Proving Temple's hypothesis for ¹A₁g, ³Eu and ¹Eu in two electrons on five charges 5/4 (centred square, R = 1.5 bohr)

Two electrons move in the continuum around fixed point charges: X(2), X(3), X(4) and X(5) go round a square, at a distance R from X(1) at its centre, where R = 1.5. In atomic units Ĥ = h₁ + h₂ + 1/r₁₂, with h = −∇²/2 − (5/4)/r_X(1) − (5/4)/r_X(2) − (5/4)/r_X(3) − (5/4)/r_X(4) − (5/4)/r_X(5). Energies omit the Coulomb energy among the centres, 4·(25/16)/1.5 + 4·(25/16)/2.121 + 2·(25/16)/3 ≈ 8.155. The point group is D4h, with X(1) at (0, 0, 0) and X(2) at (1.50, 0, 0) and the others placed by symmetry. In each of the sectors ¹A₁g (totally symmetric), ³Eu (transforming like x) and ¹Eu, the levels are E₀ ≤ E₁ ≤ …, with each multiplet counted once. How much repulsion must a bound on E₁ keep for Temple's inequality to bound E₀?

Bounds are rounded outwards (lower ones and ρ down, upper ones up). Gaps and widths come from the printed numbers, and the gaps are rounded up.

For a normalized ψ of K symmetrized correlated Gaussians, λ = ⟨Ĥ⟩ is an upper bound and r = (Ĥ − λ)ψ is the residual. If λ < ρ ≤ E₁, then (Ĥ − E₀)(Ĥ − ρ) ≥ 0, which gives Temple's E₀ ≥ λ − ‖r‖²/(ρ − λ). Even with half its kinetic energy, h is certified to stay above −5.1. So with T the electrons' kinetic energy and any s > 0, Ĥ + c ≥ (T + s)/2 for c = 10.2 + s/2. Dividing the product by Ĥ + c discounts the residual's short wavelengths, and gives the weighted bound E₀ ≥ λ − μ(ρ + c)/(ρ − λ) for a certified μ ≥ 2⟨r|(T + s)⁻¹|r⟩. Both norms are rounded up far enough to cover the rounding of λ.

The states of h below −0.92 are counted by the eigenvalues above 1 of its Birman–Schwinger kernel. Expanding that in 1425 Sturmians, with a bound on the rest, shows that eigenvalue number 29 is at most 0.97, so there are only 28: 5×a₁g + 5×eu + 2×b₁g + 3×a₂u + 2×b₂g + 2×eg + b₂u + b₁u. Gaussian orbitals |i⟩ approximate those, and 2×eu + 2×a₁g + b₂g + eg more, marked °, allow for correlation. Bounds on their residuals prove h ≥ Σ eᵢ|i⟩⟨i| − 0.92(1 − P), where P projects on all 37. These are the main ones used below, with their radius about the centre of charge, their mean inverse distance from each kind of centre (which shows where they sit) and their e:

orbital | √⟨r²⟩ | ⟨1/r_X(1)⟩ | ⟨1/r_X(2)⟩ | e
1a₁g | 1.12 | 1.39 | 0.69 | −4.082
1eu | 1.64 | 0.73 | 0.72 | −3.101
1b₁g | 1.88 | 0.60 | 0.75 | −2.526
2a₁g | 1.93 | 1.01 | 0.61 | −2.407
3a₁g | 2.5 | 0.49 | 0.43 | −1.712
2eu | 3.1 | 0.44 | 0.40 | −1.550
3eu | 2.7 | 0.45 | 0.48 | −1.393
4a₁g | 3.6 | 0.48 | 0.35 | −1.326
5eu | 5.1 | 0.29 | 0.26 | −0.945
6a₁g° | 2.8 | 1.37 | 0.56 | −0.711

Without repulsion a configuration has its bare energy, the sum of its e. A state with an electron outside P is only known to lie above −4.082 − 0.92 = −5.002, a ceiling on every bound from these orbitals. Bazley's projection restores part of the repulsion: by Cauchy–Schwarz, 1/r₁₂ is at least the operator that is (Q r₁₂ Q)⁻¹ on a set Q of configurations and 0 elsewhere, so that replacement lowers every level. A bound is set either by an eigenvalue of the matrix inside Q or by something left outside. Q starts from the lowest two configurations. Each later step adds the lowest one outside if that holds the bound down, and otherwise the one that gains most at that step. The first few give a certificate: with their bare energies D on a diagonal and a rounded matrix M ≥ Q r₁₂ Q, completing squares in D + M⁻¹ − x leaves as many negative ones as there are eigenvalues below x. That is done with the exact M⁻¹ and shown rounded, without terms under 0.0005, and rounding M and x can leave it a little below the table's row for the same configurations. The conclusions use each table's last row, and not these short certificates. Each table also shows how far below λ the two bounds on E₀ fall with that ρ, rounded up.

¹A₁g has 7·8/2 (a₁g⊗a₁g) + 7·8/2 (eu⊗eu) + 2·3/2 (b₁g⊗b₁g) + 3·4/2 (a₂u⊗a₂u) + 3·4/2 (b₂g⊗b₂g) + 3·4/2 (eg⊗eg) + 1·2/2 (b₂u⊗b₂u) + 1·2/2 (b₁u⊗b₁u) = 79 configurations. With K = 128 (100 s), λ = −7.3454182, ‖r‖² = 0.0368, s = 2, c = 11.2 and μ = 5.00×10⁻⁶.

added to Q | its bare energy | ρ set by | ρ | ρ − λ | Temple gap | weighted gap
nothing |  | 1a₁g 2a₁g | −6.489 | 0.8564182 | 0.0430 | 0.0000276
(1a₁g)² | −4.082 − 4.082 = −8.164 | 1a₁g 2a₁g | −6.489 | 0.8564182 | 0.0430 | 0.0000276
1a₁g 2a₁g | −4.082 − 2.407 = −6.489 | (1eu)² | −6.202 | 1.1434182 | 0.0322 | 0.0000219
(1eu)² | −3.101 − 3.101 = −6.202 | Q's matrix | −5.937 | 1.4084182 | 0.0262 | 0.0000187
1a₁g 4a₁g | −4.082 − 1.326 = −5.408 | Q's matrix | −5.922 | 1.4234182 | 0.0259 | 0.0000186
(2a₁g)² | −2.407 − 2.407 = −4.814 | Q's matrix | −5.906 | 1.4394182 | 0.0256 | 0.0000184
1a₁g 6a₁g° | −4.082 − 0.711 = −4.793 | Q's matrix | −5.889 | 1.4564182 | 0.0253 | 0.0000183
all 79 |  | Q's matrix | −5.850 | 1.4954182 | 0.0247 | 0.0000179

Dropping the repulsion already gives ρ > λ. For the first three, with x = −5.938:

rows of M | rows of M⁻¹, to four decimals | diagonal of D + M⁻¹ − x
1.444  −0.456  0.361 | 0.7654  0.1534  −0.0977 | −1.4606
−0.456  1.964  −0.488 | 0.1534  0.5717  0.1085 | 0.0207
0.361  −0.488  2.061 | −0.0977  0.1085  0.5280 | 0.2640

The quadratic form is about −1.461(v₁ − 0.105v₂ + 0.067v₃)² + 0.271(v₃ + 0.363v₂)² + 0.0012v₂². Outside Q nothing is below 1a₁g 3a₁g at −5.794, so E₁ ≥ −5.938, against the table's −5.937.

³Eu has 7·7 (a₁g⊗eu) + 7·2 (eu⊗b₁g) + 7·3 (eu⊗b₂g) + 3·3 (a₂u⊗eg) + 3·1 (eg⊗b₂u) + 3·1 (eg⊗b₁u) = 99 configurations. With K = 128 (57 s), λ = −6.6558976, ‖r‖² = 0.0631, s = 2, c = 11.2 and μ = 2.14×10⁻⁵.

added to Q | its bare energy | ρ set by | ρ | ρ − λ | Temple gap | weighted gap
nothing |  | 1a₁g 2eu | −5.632 | 1.0238976 | 0.0617 | 0.0001164
1a₁g 1eu | −4.082 − 3.101 = −7.183 | 1a₁g 2eu | −5.632 | 1.0238976 | 0.0617 | 0.0001164
1a₁g 2eu | −4.082 − 1.550 = −5.632 | 1eu 1b₁g | −5.627 | 1.0288976 | 0.0614 | 0.0001160
1eu 1b₁g | −3.101 − 2.526 = −5.627 | 1eu 2a₁g | −5.508 | 1.1478976 | 0.0550 | 0.0001062
1eu 2a₁g | −3.101 − 2.407 = −5.508 | 1a₁g 3eu | −5.475 | 1.1808976 | 0.0535 | 0.0001038
1a₁g 3eu | −4.082 − 1.393 = −5.475 | Q's matrix | −5.303 | 1.3528976 | 0.0467 | 0.0000933
1a₁g 5eu | −4.082 − 0.945 = −5.027 | Q's matrix | −5.295 | 1.3608976 | 0.0464 | 0.0000929
all 99 |  | Q's matrix | −5.276 | 1.3798976 | 0.0458 | 0.0000919

Dropping the repulsion already gives ρ > λ. For the first three, with x = −5.304:

rows of M | rows of M⁻¹, to four decimals | diagonal of D + M⁻¹ − x
2.11  −0.32  −0.25 | 0.4867  0.0494  0.0446 | −1.3923
−0.32  3.10  0.06 | 0.0494  0.3277  −0.0028 | −0.0003
−0.25  0.06  2.66 | 0.0446  −0.0028  0.3802 | 0.0572

The quadratic form is about −1.392(v₁ − 0.035v₂ − 0.032v₃)² + 0.0586(v₃ − 0.020v₂)² + 0.0015v₂². Outside Q nothing is below 1eu 2a₁g at −5.508, so E₁ ≥ −5.508.

¹Eu has 7·7 (a₁g⊗eu) + 7·2 (eu⊗b₁g) + 7·3 (eu⊗b₂g) + 3·3 (a₂u⊗eg) + 3·1 (eg⊗b₂u) + 3·1 (eg⊗b₁u) = 99 configurations. With K = 128 (59 s), λ = −6.449092, ‖r‖² = 0.0716, s = 2, c = 11.2 and μ = 3.69×10⁻⁵.

added to Q | its bare energy | ρ set by | ρ | ρ − λ | Temple gap | weighted gap
nothing |  | 1a₁g 2eu | −5.632 | 0.817092 | 0.0877 | 0.000252
1a₁g 1eu | −4.082 − 3.101 = −7.183 | 1a₁g 2eu | −5.632 | 0.817092 | 0.0877 | 0.000252
1a₁g 2eu | −4.082 − 1.550 = −5.632 | 1eu 1b₁g | −5.627 | 0.822092 | 0.0871 | 0.000251
1eu 1b₁g | −3.101 − 2.526 = −5.627 | 1eu 2a₁g | −5.508 | 0.941092 | 0.0761 | 0.000224
1eu 2a₁g | −3.101 − 2.407 = −5.508 | 1a₁g 3eu | −5.475 | 0.974092 | 0.0736 | 0.000217
1a₁g 3eu | −4.082 − 1.393 = −5.475 | Q's matrix | −5.294 | 1.155092 | 0.0620 | 0.000189
1a₁g 5eu | −4.082 − 0.945 = −5.027 | Q's matrix | −5.285 | 1.164092 | 0.0616 | 0.000188
all 99 |  | Q's matrix | −5.264 | 1.185092 | 0.0605 | 0.000185

Dropping the repulsion already gives ρ > λ. For the first three, with x = −5.291:

rows of M | rows of M⁻¹, to four decimals | diagonal of D + M⁻¹ − x
1.587  −0.404  −0.340 | 0.6771  0.0867  0.1163 | −1.2149
−0.404  3.071  0.062 | 0.0867  0.3369  0.0044 | −0.0041
−0.340  0.062  1.934 | 0.1163  0.0044  0.5374 | 0.2014

The quadratic form is about −1.215(v₁ − 0.071v₂ − 0.096v₃)² + 0.212(v₃ + 0.060v₂)² + 0.0014v₂². Outside Q nothing is below 1eu 2a₁g at −5.508, so E₁ ≥ −5.508.

Below, E₀ is enclosed by λ and the smallest gap. Separate Ritz calculations bound E₁ from above. The width of E₀'s enclosure is given relative to the ionization energy (the ion's ground energy, from a separate trial function, less this level's upper bound: −4.081 + 7.345 = 3.264 for ¹A₁g, −4.081 + 6.655 = 2.574 for ³Eu, −4.081 + 6.449 = 2.368 for ¹Eu).

sector | leading configurations of E₀ → E₁ (uncertified) | E₀ | width | E₁ | E₁ − E₀
¹A₁g | (1a₁g)² (95%) → 1a₁g 2a₁g (78%) | [−7.3454361, −7.3454182] | 0.00055% | [−5.85, −5.803] | [1.495, 1.543]
³Eu | 1a₁g 1eu (98%) → 1a₁g 2eu (94%) | [−6.6559895, −6.6558976] | 0.0036% | [−5.276, −5.268] | [1.379, 1.388]
¹Eu | 1a₁g 1eu (96%) → 1a₁g 2eu (83%) | [−6.449277, −6.449092] | 0.0078% | [−5.264, −5.250] | [1.185, 1.200]

The second Ritz value of ψ's Gaussians, −5.792 in ¹A₁g, −5.238 in ³Eu and −5.217 in ¹Eu, is above E₁ and would be a false ρ. The lowest triplet is ³Eu, as the same methods give ³B₁g ≥ −6.099, ³A₁g ≥ −5.978, ³A₂u ≥ −5.968 and at least −5.713 in every other sector.